Bottom of the lowest band, from local energies, in a base-centred monoclinic lattice with space group C2

A particle in the infinite continuum has H = −∇² + V, where

V = 0.2 C₁ − 0.3 C₂ − 0.2 C₃
C₁ = cos z
C₂ = cos x cos y
C₃ = cos(x − z) sin y

The coordinates are the phases bᵢ·r of the conventional cell's reciprocal basis, so ∇² = ∂x² + 0.5∂x∂z + 1.25∂y² + 1.5∂z², with energies in units of ħ²b₁²/2m. Reciprocal vectors G = (h, j, l) have integer entries with h + j even, and |G|² = h² + 0.5hl + 1.25j² + 1.5l². Bound the least energy E₀, which is measured from V's mean.

Bounds are rounded outwards (lower ones down, upper ones up). Percentages come from the printed numbers.

Term by term V ≥ −(0.2×1 + 0.3×1 + 0.2×1) = −0.7, and subdividing the cell proves V ≥ v = −0.561. To improve on E₀ ≥ −0.561, write H = (∇ + ∇S)†·(∇ + ∇S) + ε, with S real and periodic. Here ε = V + ∇²S − |∇S|² is the local energy of exp(−S). The first term is nonnegative and annihilates exp(−S), so min ε ≤ E₀ ≤ max ε (Barta).

Build S from C₁, C₂ and C₃. Each symmetrized wave C below has −∇²C = tC, so its coefficient in ∇Cᵢ·∇Cⱼ is that in CᵢCⱼ times (tᵢ + tⱼ − t)/2.

wave | t | size at most
C₁ | 1.5 | 1
C₂ | 2.25 | 1
C₃ | 3.25 | 1
C₄ = cos x sin y | 2.25 | 1
C₅ = cos(x − z) cos y | 3.25 | 1
C₆ = cos 2x | 4 | 1
C₇ = cos(x + z) cos y | 4.25 | 1
C₈ = cos 2y | 5 | 1
C₉ = cos 2z | 6 | 1
C₁₀ = sin 2y cos z | 6.5 | 1
C₁₁ = cos(x − 2z) sin y | 7.25 | 1
C₁₂ = cos(2x − 2z) | 8 | 1
C₁₃ = cos 2x cos 2y | 9 | 1
C₁₄ = cos(2x − z) sin 2y | 9.5 | 1
C₁₅ = cos(2x − 2z) cos 2y | 13 | 1

C₁² = 1/2 + (1/2) C₉, so |∇C₁|² = 3/4 − (3/4) C₉
C₁C₂ = (1/2) C₅ + (1/2) C₇, so ∇C₁·∇C₂ = (1/8) C₅ − (1/8) C₇
C₁C₃ = (1/2) C₄ + (1/2) C₁₁, so ∇C₁·∇C₃ = (5/8) C₄ − (5/8) C₁₁
C₂² = 1/4 + (1/4) C₆ + (1/4) C₈ + (1/4) C₁₃, so |∇C₂|² = 9/16 + (1/16) C₆ − (1/16) C₈ − (9/16) C₁₃
C₂C₃ = (1/4) C₁₀ + (1/4) C₁₄, so ∇C₂·∇C₃ = −(1/8) C₁₀ − (1/2) C₁₄
C₃² = 1/4 − (1/4) C₈ + (1/4) C₁₂ − (1/4) C₁₅, so |∇C₃|² = 13/16 − (3/16) C₈ − (3/16) C₁₂ + (13/16) C₁₅

For S = s₁C₁ + s₂C₂ + s₃C₃, ε has mean −0.75 s₁² − 0.5625 s₂² − 0.8125 s₃², and its terms include C₁ times 0.2 − 1.5 s₁, C₂ times −0.3 − 2.25 s₂ and C₃ times −0.2 − 3.25 s₃.

The coefficients 2/15, −2/15 and −4/65 would make ∇²S cancel V. Tuned for a term-by-term estimate, S = 0.13 C₁ − 0.13 C₂ − 0.061 C₃ gives
ε = −0.0252045625 + 0.005 C₁ − 0.0075 C₂ − 0.00175 C₃ + 0.0099125 C₄ + 0.004225 C₅ − 0.00105625 C₆ − 0.004225 C₇ + 0.0017539375 C₈ + 0.012675 C₉ + 0.0019825 C₁₀ − 0.0099125 C₁₁ + 0.0006976875 C₁₂ + 0.00950625 C₁₃ + 0.00793 C₁₄ − 0.0030233125 C₁₅.
The waves add up to at most 0.08115 in size, so E₀ ≥ −0.1064.

Tuned for the true minimum, S = 0.12 C₁ − 0.13 C₂ − 0.061 C₃ gives
ε = −0.0233295625 + 0.02 C₁ − 0.0075 C₂ − 0.00175 C₃ + 0.00915 C₄ + 0.0039 C₅ − 0.00105625 C₆ − 0.0039 C₇ + 0.0017539375 C₈ + 0.0108 C₉ + 0.0019825 C₁₀ − 0.00915 C₁₁ + 0.0006976875 C₁₂ + 0.00950625 C₁₃ + 0.00793 C₁₄ − 0.0030233125 C₁₅.
At (0, 3π/2, π/2), ε ≈ −0.0685, and subdivision proves −0.0714 ≤ ε ≤ 0.028 everywhere.

Since min ε is concave in S, it can be maximized numerically, and then proved by subdivision. The listed waves join S in order of their terms' sizes in the last ε above. The shortfall is measured from the upper end of −0.026285 ≤ E₀ ≤ −0.026284, which Ritz's method and a Schur complement give in 511 fully symmetric functions (the ground state is positive, so it has that symmetry).

waves in S | rounded coefficients of C₁, C₂, C₃ | E₀ ≥ | relative shortfall | time
C₁, C₂ and C₃ | 0.12, −0.13, −0.061 | −0.0712 | 171% | 93 ms
+ C₉, C₁₃ | 0.13, −0.13, −0.060 | −0.0464 | 77% | 0.1 s
+ C₄, C₁₁, C₁₄ | 0.13, −0.13, −0.061 | −0.0336 | 28% | 0.2 s
+ C₅, C₆, C₇, C₈, C₁₀, C₁₂, C₁₅ | 0.13, −0.13, −0.061 | −0.0284 | 8.1% | 0.3 s
+ 15 more from the previous row's ε | 0.13, −0.13, −0.061 | −0.02724 | 3.6% | 1.0 s

Second-order perturbation theory gives −0.2²×(1/2)/1.5 − 0.3²×(1/4)/2.25 − 0.2²×(1/4)/3.25 ≈ −0.02641, which is provably too low, by about 0.48% of |E₀|.

Scale V by λ, and compare the first row's bound and relative shortfall with those of the Schur complement on the 6 functions of least t, which lowers λV among the rest to a floor proved afresh for each λ. Barta's bounds use the unrounded coefficients.

λ | E₀ at most | floor of λV | rounded coefficients in S | Barta | Schur
0.25 | −0.001650144 | −0.141 | 0.033, −0.033, −0.015 | −0.00479 (190%) | −0.001650160 (0.00097%)
1 | −0.026284 | −0.561 | 0.12, −0.13, −0.061 | −0.0712 (171%) | −0.026300 (0.061%)
4 | −0.395 | −2.25 | 0.29, −0.40, −0.22 | −0.762 (93%) | −0.412 (4.3%)
16 | −4.14 | −8.97 | 0.66, −0.97, −0.58 | −5.25 (27%) | −6.50 (57%)

Barta's bound is the higher only at λ = 16.